Weighted Anderson clusters for a spin-½ Heisenberg strip with three sites, one square and six pentagons per cell

Each cell n ∈ ℤ has spins aₙ, bₙ and cₙ of length ½ (ħ = 1), and

H = Σₙ [aₙ·bₙ + aₙ·bₙ₊₁ + bₙ·aₙ₊₁ + bₙ·cₙ₊₁ + cₙ·aₙ₊₂ + cₙ·cₙ₊₁].

Bound the ground-state energy per cell, e, by sharing each coupling among its copies in a finite cluster, equally and then optimally.

Gaps come from the printed, rounded bounds.

If the translates of K add up to H, then e is at least K's lowest level. All bounds are verified and rounded outwards. On the consecutive sites c₁, a₂, b₂, c₂, a₃, b₃, c₃ (written c₁…c₃), equal shares give

K = (1/2) (a₂·b₂ + a₃·b₃ + c₁·c₂ + c₂·c₃) + a₂·b₃ + b₂·a₃ + b₂·c₃ + c₁·a₃.

The sectors of K begin at −2.491 for total spin ½ (14 multiplets), −1.686 for 3/2 (14), −0.526 for 5/2 (6) and 1.5 for 7/2 (1). So e ≥ −2.491.

On b₁…a₄, equal shares give

K = (1/2) (a₂·b₂ + a₃·b₃ + b₁·c₂ + b₂·c₃ + c₁·a₃ + c₂·a₄ + c₁·c₂ + c₂·c₃) + a₂·b₃ + (1/3) (b₁·a₂ + b₂·a₃ + b₃·a₄).

The sectors of K begin at −2.2172 for total spin ½ (42 multiplets), −2.028 for 3/2 (48), −1.317 for 5/2 (27), −0.038 for 7/2 (8) and 1.5 for 9/2 (1). So e ≥ −2.218.

The lowest multiplet has ⟨b₁·a₂⟩ = −0.103, ⟨b₂·a₃⟩ = −0.124 and ⟨b₃·a₄⟩ = −0.103; ⟨b₁·c₂⟩ = −0.44 and ⟨b₂·c₃⟩ = −0.64; ⟨c₁·a₃⟩ = −0.64 and ⟨c₂·a₄⟩ = −0.44. To first order, moving part of a positive coupling to a copy with a higher mean raises the level. Optimizing and rounding gives

K = 0.5 a₂·b₂ + 0.5 a₃·b₃ + a₂·b₃ + 0.5 b₁·a₂ + 0.5 b₃·a₄ + 0.85 b₁·c₂ + 0.15 b₂·c₃ + 0.15 c₁·a₃ + 0.85 c₂·a₄ + 0.5 c₁·c₂ + 0.5 c₂·c₃.

The sectors of K begin at −2.1102 for total spin ½, −2.106 for 3/2, −1.802 for 5/2, −0.279 for 7/2 and 1.5 for 9/2. So e ≥ −2.111. This cluster's −2.109 in the table below uses the shares before rounding.

Matrix-product states of bond dimension χ give e ≤ −1.287 (χ = 2), −1.511 (χ = 4), −1.649 (χ = 8), −1.690 (χ = 16), −1.701 (χ = 32) and −1.703 (χ = 48). For 11 of the 22 clusters tried, picked by their results, the table has the lower bound with equal shares, that level's total spin, and the bound with optimized shares. A gap is the distance to −1.703 as a fraction of |e| ≈ 1.703.

cluster | spins | states | equal shares | total spin | gap | optimized | gap | time
c₁…c₃ | 7 | 128 | −2.491 | ½ | 46% | −2.491 | 46% | 0.01 s
b₁…c₃ | 8 | 256 | −2.461 | 0 | 45% | −2.454 | 44% | 0.04 s
b₁…a₄ | 9 | 512 | −2.218 | ½ | 30% | −2.109 | 24% | 0.06 s
c₁…c₄ | 10 | 1024 | −2.042 | 0 | 20% | −1.981 | 16% | 0.2 s
a₁…b₄ | 11 | 2048 | −2.001 | ½ | 17% | −1.972 | 16% | 0.2 s
b₁…c₄ | 11 | 2048 | −1.987 | ½ | 17% | −1.935 | 14% | 0.2 s
c₁…a₅ | 11 | 2048 | −1.987 | ½ | 17% | −1.935 | 14% | 0.2 s
a₁…c₄ | 12 | 4096 | −2.013 | 0 | 18% | −1.902 | 12% | 0.4 s
c₁…c₅ | 13 | 8192 | −1.907 | ½ | 12% | −1.836 | 7.8% | 0.6 s
b₁…c₅ | 14 | 16384 | −1.907 | 0 | 12% | −1.825 | 7.2% | 1 s
c₁…a₆ | 14 | 16384 | −1.907 | 0 | 12% | −1.825 | 7.2% | 1 s

So −1.825 ≤ e ≤ −1.703. The lower bound comes from the row b₁…c₅, by a separate certificate that is not printed.

On c₁…a₆, the rounded shares below, listed from left to right, prove e ≥ −1.826. This cluster's −1.825 in the table above uses the shares before rounding. At the optimum, some state of the lowest level gives all copies of a term one mean. The means are uncertified.

term | copies' means at equal shares | new shares | common mean at the optimum | trial state
aₙ·bₙ | −0.41, −0.29, −0.28, −0.32 | 0.08, 0.39, 0.38, 0.15 | −0.338 | −0.450
aₙ·bₙ₊₁ | −0.52, −0.32, −0.39 | 0.23, 0.45, 0.32 | −0.403 | −0.314
bₙ·aₙ₊₁ | −0.32, −0.29, −0.29, −0.34 | 0.24, 0.4, 0.25, 0.11 | −0.296 | −0.307
bₙ·cₙ₊₁ | −0.25, −0.03, −0.41 | 0.27, 0.45, 0.28 | −0.220 | −0.116
cₙ·aₙ₊₂ | −0.35, −0.20, −0.20, −0.51 | 0.26, 0.36, 0.28, 0.1 | −0.203 | −0.116
cₙ·cₙ₊₁ | −0.20, −0.52, −0.16, −0.39 | 0.21, 0.26, 0.31, 0.22 | −0.365 | −0.402

Periodic rings have the uncertified energies per cell −1.5956 for 3 cells (above [−1.825, −1.703]), −1.7779 for 4 (inside) and −1.6706 for 5 (above).

With coupling J on cₙ·cₙ₊₁, the cluster b₁…a₄ has these rounded best shares. The upper bounds use χ ≤ 16.

J | equal-share bound | shares of aₙ·bₙ | bₙ·aₙ₊₁ | bₙ·cₙ₊₁ | cₙ·aₙ₊₂ | cₙ·cₙ₊₁ | e ≥ | e ≤
0.25 | −2.143 | 0.5, 0.5 | 0.6, −0.2, 0.6 | 0.9, 0.1 | 0.1, 0.9 | 0.125, 0.125 | −1.998 | −1.513
0.5 | −2.157 | 0.5, 0.5 | 0.55, −0.1, 0.55 | 0.9, 0.1 | 0.1, 0.9 | 0.25, 0.25 | −2.015 | −1.499
1.5 | −2.331 | 0.5, 0.5 | 0.44, 0.12, 0.44 | 0.78, 0.22 | 0.22, 0.78 | 0.75, 0.75 | −2.265 | −1.895
2 | −2.496 | 0.5, 0.5 | 0.4, 0.2, 0.4 | 0.7, 0.3 | 0.3, 0.7 | 1, 1 | −2.451 | −2.104